Free energy of the four-level solid-on-solid model on the maple-leaf lattice

The infinite maple-leaf lattice has sites A to F in each cell (x,y). The bonds are A–B, A–C, A–D, A–E(0,−1), A–F(0,−1), B–C, B–D(−1,0), B–E(−1,0), B–F(0,−1), C–D, C–E(−1,0), C–F, D–E, D–F, E–F and their translates, where a bare letter means cell 0. Each site has a height h = 0 to 3, with steps gᵢⱼ = |hᵢ − hⱼ|, and eᵢ is 1 at either wall (h = 0 or 3) and 0 between them. The Boltzmann weight has a factor (2/3)^gᵢⱼ for each bond and (1/2)^eᵢ for each site. Z sums these weights on a box of N sites with free boundaries. Bound p = lim (ln Z)/N, which is −βf per site.

Bounds are rounded outwards (lower ones down, upper ones up). Gaps and percentages come from the printed numbers.

Give the states 0, 1, 2, 3 independent probabilities (2/41, 24/41, 14/41, 1/41) on every site. By Gibbs–Bogoliubov, p is at least any state's entropy plus its mean log weight, here 0.9183 + 1.5110 ln(2/3) + (3/41) ln(1/2), so p ≥ 0.2549.

Order the sites by y, then x, then letter, and write the weight as a product of one factor W per site, which depends on that site and on a few earlier ones, its shield. Summing over the last site turns its W into a number R(shield), and so on backwards, so each site multiplies Z by between min R and max R. Moving a positive factor from some sites in one W to their translates in another leaves p unchanged, and can make R more even. Each site is numbered 0, and its shield 1, 2, … is the first k of its list, but always includes those before the semicolon, with which it interacts.
A: F(0,−1), E(0,−1); E(−1,0), D(−1,0), F(1,−1)
B: A, E(−1,0), D(−1,0), F(0,−1); F(1,−1)
C: B, A, E(−1,0); F(1,−1), E(1,−1)
D: C, A; F(1,−1), E(1,−1), F(2,−1)
E: D; F(1,−1), C, E(1,−1), F(2,−1)
F: E, D, C; F(−1,0), E(−1,0)
Shield states are listed up to reflecting the heights.

With nothing moved, only the sites that interact with site 0 matter.
A: W = (2/3)^(g₀₁ + g₀₂) · (1/2)^e₀, so R(00) = 0.500 + 0.444 + 0.198 + 0.044 = 1.186, R(01) = R(10) = 0.333 + 0.667 + 0.296 + 0.066 = 1.362, R(02) = R(13) = 0.2222 + 2×0.4444 + 0.0988 ≈ 1.210, R(03) = 2×0.14815 + 2×0.29630 = 0.8889, R(11) = 0.222 + 1 + 0.444 + 0.099 = 1.765, R(12) = 2×0.148 + 2×0.667 = 1.630.
B: W = (2/3)^(g₀₁ + g₀₂ + g₀₃ + g₀₄) · (1/2)^e₀. The 128 sums run from R(0033) = 2×0.0439 + 2×0.0878 = 0.2634 to R(1111) = 0.0988 + 1 + 0.1975 + 0.0195 ≈ 1.316.
C: W = (2/3)^(g₀₁ + g₀₂ + g₀₃) · (1/2)^e₀. The 32 sums run from R(003) = 0.14815 + 0.19753 + 0.13169 + 0.04390 ≈ 0.5213 to R(111) = 0.148 + 1 + 0.296 + 0.044 = 1.488.
D: W = (2/3)^(g₀₁ + g₀₂) · (1/2)^e₀, so R(00) = 0.500 + 0.444 + 0.198 + 0.044 = 1.186, R(01) = R(10) = 0.333 + 0.667 + 0.296 + 0.066 = 1.362, R(02) = R(13) = 0.2222 + 2×0.4444 + 0.0988 ≈ 1.210, R(03) = 2×0.14815 + 2×0.29630 = 0.8889, R(11) = 0.222 + 1 + 0.444 + 0.099 = 1.765, R(12) = 2×0.148 + 2×0.667 = 1.630.
E: W = (2/3)^g₀₁ · (1/2)^e₀, so R(0) = 1/2 + 2/3 + 4/9 + 4/27 = 95/54, R(1) = 1/3 + 1 + 2/3 + 2/9 = 20/9.
F: W = (2/3)^(g₀₁ + g₀₂ + g₀₃) · (1/2)^e₀. The 32 sums run from R(003) = 0.14815 + 0.19753 + 0.13169 + 0.04390 ≈ 0.5213 to R(111) = 0.148 + 1 + 0.296 + 0.044 = 1.488.
Hence, rounding outwards, 0.8888 × 0.2633 × 0.5212 × 0.8888 × 95/54 × 0.5212 ≤ e^(6p) ≤ 1.766 × 1.316 × 1.489 × 1.766 × 20/9 × 1.489, and −0.385 ≤ p ≤ 0.502.

At k = 1, move factors from 2 of A to 0 of E; 1 of A to 0 of F; 1 of B to 0 of A; 3 of B to 0 of D; 2 of C to 0 of A; 1 of C to 0 of B; 2 of D to 0 of A; 1 of D to 0 of C; 1 of E to 0 of D and 2 of F to 0 of D.
A: W = (2/3)^(e₀ − e₂ + g₀₁ + g₀₂) · (1/2)^e₀ · (4/3)^(−2e₀ + e₁), so R(00) = 0.375 + 0.889 + 0.395 + 0.033 = 1.692, R(01) = 1.484, R(02) = 0.111 + 2×0.593 + 0.049 = 1.346, R(03) = 1.407, R(10) = 1.669, R(11) = 1.565, R(12) = 1.444, R(13) = 1.514.
B: W = (2/3)^(g₀₁ + g₀₂ + g₀₃ + g₀₄) · (1/2)^e₀ · (4/3)^(−e₀ + e₁ + e₃). The 128 sums run from R(0033) = 2×0.0585 + 2×0.1561 = 0.4292 to R(1111) = 0.0741 + 1 + 0.1975 + 0.0146 ≈ 1.286.
C: W = (2/3)^(e₀ + g₀₁ + g₀₂ + g₀₃) · (1/2)^e₀ · (4/3)^(e₁ + e₂). The 32 sums run from R(013) = 0.0878 + 0.3951 + 0.2634 + 0.0585 = 0.8048 to R(001) = 0.395 + 0.790 + 0.234 + 0.023 = 1.442.
D: W = (2/3)^(−e₁ − e₂ + g₀₁ + g₀₂) · (1/2)^e₀ · (3/4)^(3e₀), so R(00) = 0.475 + 1 + 0.444 + 0.042 = 1.961, R(01) = R(10) = 0.211 + 1 + 0.444 + 0.042 = 1.697, R(02) = R(13) = 0.14063 + 2×0.66667 + 0.06250 ≈ 1.536, R(03) = 2×0.1406 + 2×0.6667 ≈ 1.615, R(11) = 0.094 + 1 + 0.444 + 0.042 = 1.580, R(12) = 2×0.0625 + 2×0.6667 ≈ 1.458.
E: W = (2/3)^(e₀ + g₀₁) · (1/2)^e₀ · (4/3)^e₁, so R(0) = 4/9 + 8/9 + 16/27 + 32/243 = 500/243, R(1) = 2/9 + 1 + 2/3 + 4/27 = 55/27.
F: W = (2/3)^(g₀₁ + g₀₂ + g₀₃) · (1/2)^e₀ · (3/4)^(e₀ − e₂). The 32 sums run from R(013) = 0.0741 + 0.2963 + 0.1975 + 0.0494 = 0.6173 to R(111) = 0.111 + 1 + 0.296 + 0.033 = 1.440.
Hence, rounding outwards, 1.345 × 0.4292 × 0.8047 × 1.458 × 55/27 × 0.6172 ≤ e^(6p) ≤ 1.692 × 1.287 × 1.443 × 1.961 × 500/243 × 1.441, and −0.027 ≤ p ≤ 0.485.

Next, arbitrary moved factors are optimized for each side separately, the lower one by a local search. The upper bound is then the Markov entropy decomposition, which replaces the entropy per site by that of a site given its shield. Gaps are relative to Δ = p + 0.2274, the gain over uniformly random states, which is 0.552 at the midpoint of the best bounds.
k | shield states | p ≥ | p ≤ | gap/Δ | time
1 | 210 | 0.292 | 0.364 | 13% | 0.6 s
2 | 216 | 0.292 | 0.364 | 13% | 0.6 s
3 | 288 | 0.312 | 0.341 | 5.3% | 0.8 s
4 | 768 | 0.3207 | 0.3293 | 1.6% | 4 s
5 | 3,072 | 0.3237 | 0.3264 | 0.49% | 14 s

The Bethe approximation, 0.3098, lies 2.5% of Δ below the best lower bound. At k = 3, the upper bound is 0.502 with nothing moved, 0.421 with one-site factors and 0.341 with pairs, as with all factors.

The local distribution that attains the k = 5 upper bound has, uncertified, ⟨gᵢⱼ⟩ = 0.494 and ⟨eᵢ⟩ = 0.085, against 0.604 and 0.073 in the product state. With the weight (1/2)^(eᵢ) changed to w^(eᵢ), the bounds on p are these.
w | product state ≥ | k = 3 ≥ | k = 3 ≤
1/5 | 0.213 | 0.266 | 0.292
1/3 | 0.231 | 0.286 | 0.312
2/5 | 0.240 | 0.296 | 0.323
1/2 | 0.254 | 0.312 | 0.341
3/5 | 0.269 | 0.328 | 0.359
2/3 | 0.279 | 0.340 | 0.373
4/5 | 0.299 | 0.364 | 0.402